Order of two Bloch levels at Γ in a rectangular lattice with plane group p2gg

A particle in the infinite continuum has H = −∇² + V, with

V = 0.8 C₁ + 0.4 C₂ − 0.8 C₃
C₁ = cos x cos y
C₂ = cos 2y
C₃ = sin 2x sin y

The coordinates are the phases bᵢ·r of the cell's reciprocal basis, so ∇² = ∂x² + 0.5∂y², with energies in units of ħ²b₁²/2m. Reciprocal vectors G = (h, j) have integer entries, and |G|² = h² + 0.5j².

At Bloch vector k = (0, 0), sector A is even under (x, y) → (x + π, −y + π), and odd under (−x + π, y + π). Sector B is even under (−x, −y), and odd under (−x + π, y + π). Bound their lowest levels, E_A and E_B, and Δ = E_B − E_A.

Bounds are rounded outwards (lower ones down, upper ones up). Percentages, and bounds on Δ for this V, come from the printed numbers.

Term by term V ≥ −(0.8×1 + 0.4×1 + 0.8×1) = −2, and subdividing the cell proves V ≥ v = −1.27.

Sector A has symmetrized waves of kinetic energy 0.5, 1.5, 3, …, of which eight are needed.

function | kinetic energy t | mean square
f₁ = sin y | 0.5 | 1/2
f₂ = sin x cos y | 1.5 | 1/4
f₃ = cos x sin 2y | 3 | 1/4
f₄ = sin 2x | 4 | 1/2
f₅ = sin 3y | 4.5 | 1/2
f₆ = sin 2x cos 2y | 6 | 1/4
f₇ = sin 3x cos y | 9.5 | 1/4
f₈ = cos 4x sin y | 16.5 | 1/4

C₁f₁ = (1/2) f₃
C₂f₁ = −(1/2) f₁ + (1/2) f₅
C₃f₁ = (1/2) f₄ − (1/2) f₆
Vf₁ = −0.2 f₁ + 0.4 f₃ − 0.4 f₄ + 0.2 f₅ + 0.4 f₆
C₁f₄ = (1/2) f₂ + (1/2) f₇
C₂f₄ = f₆
C₃f₄ = (1/2) f₁ − (1/2) f₈
Vf₄ = −0.4 f₁ + 0.4 f₂ + 0.4 f₆ + 0.4 f₇ + 0.4 f₈

So f₁ has energy θ = 0.5 − 0.2 = 0.3, and squared couplings (after normalization) w₃ = 0.4²/2 = 0.08, w₄ = 0.4² = 0.16, w₅ = 0.2² = 0.04 and w₆ = 0.4²/2 = 0.08. Orthogonal to f₁ and f₄, H ≥ t + v ≥ 1.5 − 1.27 = 0.23. So E = 0.155 is a lower bound if the Schur complement of H − E on f₁ and f₄ is nonnegative. Each other function lowers that by at most the product of its couplings over t + v − E, which leaves 1/2 × [[a, b], [b, c]], with
a = 0.145 − 0.08/1.575 − 0.04/3.075 − 0.08/4.575 ≥ 0.0637
c = 3.845 − 0.08/0.075 − 0.08/4.575 − 0.08/8.075 − 0.08/15.075 ≥ 2.7456
|b| = |−0.4 − 0.08/4.575| ≤ 0.4175
As a > 0 and ac ≥ b², E_A ≥ 0.155. From above, f₁ + u f₄ has energy (0.3 − 0.8 u + 4 u²)/(1 + u²), and u = 0.11 gives E_A ≤ 0.258.

Sector B starts at t = 0.5, 1, 1.5, …, of which eight are needed.

function | t | mean square
g₁ = cos y | 0.5 | 1/2
g₂ = cos x | 1 | 1/2
g₃ = sin x sin y | 1.5 | 1/4
g₄ = cos x cos 2y | 3 | 1/4
g₅ = cos 2x cos y | 4.5 | 1/4
g₆ = cos 3y | 4.5 | 1/2
g₇ = sin 2x sin 2y | 6 | 1/4
g₈ = sin 3x sin y | 9.5 | 1/4

C₁g₁ = (1/2) g₂ + (1/2) g₄
C₂g₁ = (1/2) g₁ + (1/2) g₆
C₃g₁ = (1/2) g₇
Vg₁ = 0.2 g₁ + 0.4 g₂ + 0.4 g₄ + 0.2 g₆ − 0.4 g₇
C₁g₂ = (1/2) g₁ + (1/2) g₅
C₂g₂ = g₄
C₃g₂ = (1/2) g₃ + (1/2) g₈
Vg₂ = 0.4 g₁ − 0.4 g₃ + 0.4 g₄ + 0.4 g₅ − 0.4 g₈

Here θ = 0.5 + 0.2 = 0.7, and w₂ = 0.4² = 0.16, w₄ = 0.4²/2 = 0.08, w₆ = 0.2² = 0.04 and w₇ = 0.4²/2 = 0.08. Keeping g₁ and g₂, with E = 0.09 below 1.5 − 1.27:
a = 0.61 − 0.08/1.64 − 0.04/3.14 − 0.08/4.64 ≥ 0.531
c = 0.91 − 0.08/0.14 − 0.08/1.64 − 0.08/3.14 − 0.08/8.14 ≥ 0.254
|b| = |0.4 − 0.08/1.64| ≤ 0.352
As a > 0 and ac ≥ b², E_B ≥ 0.09. From above, g₁ + u g₂ has energy (0.7 + 0.8 u + u²)/(1 + u²), and u = −0.69 gives E_B ≤ 0.43.

So far −0.168 ≤ Δ ≤ 0.275, which leaves the order open. Now let P project on a sector's n functions of least kinetic energy, listed above or not. Ritz's upper bound ignores the rest. Schur's lower bound keeps the couplings to them, but lowers V to −1.27 among them. Aronszajn's lowers W = V + 1.27 ≥ 0 to WP(PWP)⁻¹PW, and also bounds the second level, which Temple's inequality needs.

sector | n | Ritz (upper) | Schur | Aronszajn | Temple | (upper − best lower)/splitting | time
A | 1 | 0.30 | 0.15 | 0.17 | no bound | 81% | 3 ms
A | 3 | 0.271 | 0.179 | 0.187 | 0.064 | 52% | 3 ms
A | 7 | 0.221 | 0.197 | 0.199 | 0.144 | 14% | 4 ms
A | 16 | 0.20230 | 0.20217 | 0.20217 | 0.20092 | 0.081% | 4 ms
A | 36 | 0.20217838 | 0.20217834 | 0.20217834 | 0.20217767 | 2.5×10⁻⁵% | 6 ms
B | 1 | 0.70 | −0.43 | −0.32 | no bound | 636% | 3 ms
B | 3 | 0.393 | 0.353 | 0.355 | 0.066 | 24% | 3 ms
B | 7 | 0.380 | 0.358 | 0.359 | 0.200 | 13% | 4 ms
B | 17 | 0.362574 | 0.362548 | 0.362548 | 0.361852 | 0.016% | 4 ms
B | 38 | 0.36255014 | 0.36255012 | 0.36255012 | 0.36254988 | 1.2×10⁻⁵% | 6 ms

Hence 0.16037174 ≤ Δ ≤ 0.16037180, and A is lower. Among all the levels at this k (uncertified), E_A is band 2 and E_B is band 3.

First-order perturbation theory gives Δ = 0.4. Second order gives 0.3 − 0.08/2.5 − 0.16/3.5 − 0.04/4 − 0.08/5.5 ≈ 0.1977 for A, which is provably too low, by about 2.8% of |Δ|. For B it gives 0.7 − 0.16/0.5 − 0.08/2.5 − 0.04/4 − 0.08/5.5 ≈ 0.3235, which is provably too low, by about 24% of |Δ|.

By Hellmann–Feynman, ⟨C⟩ is a level's slope in that term's amplitude. The means in the converged states are uncertified, and the last column is proved.

term | mean in f₁ | in state A | in g₁ | in state B | Δ without the term
C₁ | 0 | −0.07 | 0 | −0.48 | [0.443, 0.444]
C₂ | −1/2 | −0.54 | 1/2 | 0.25 | [−0.184, −0.183]
C₃ | 0 | 0.15 | 0 | 0.12 | [0.144, 0.145]

Removing C₂ reverses the order.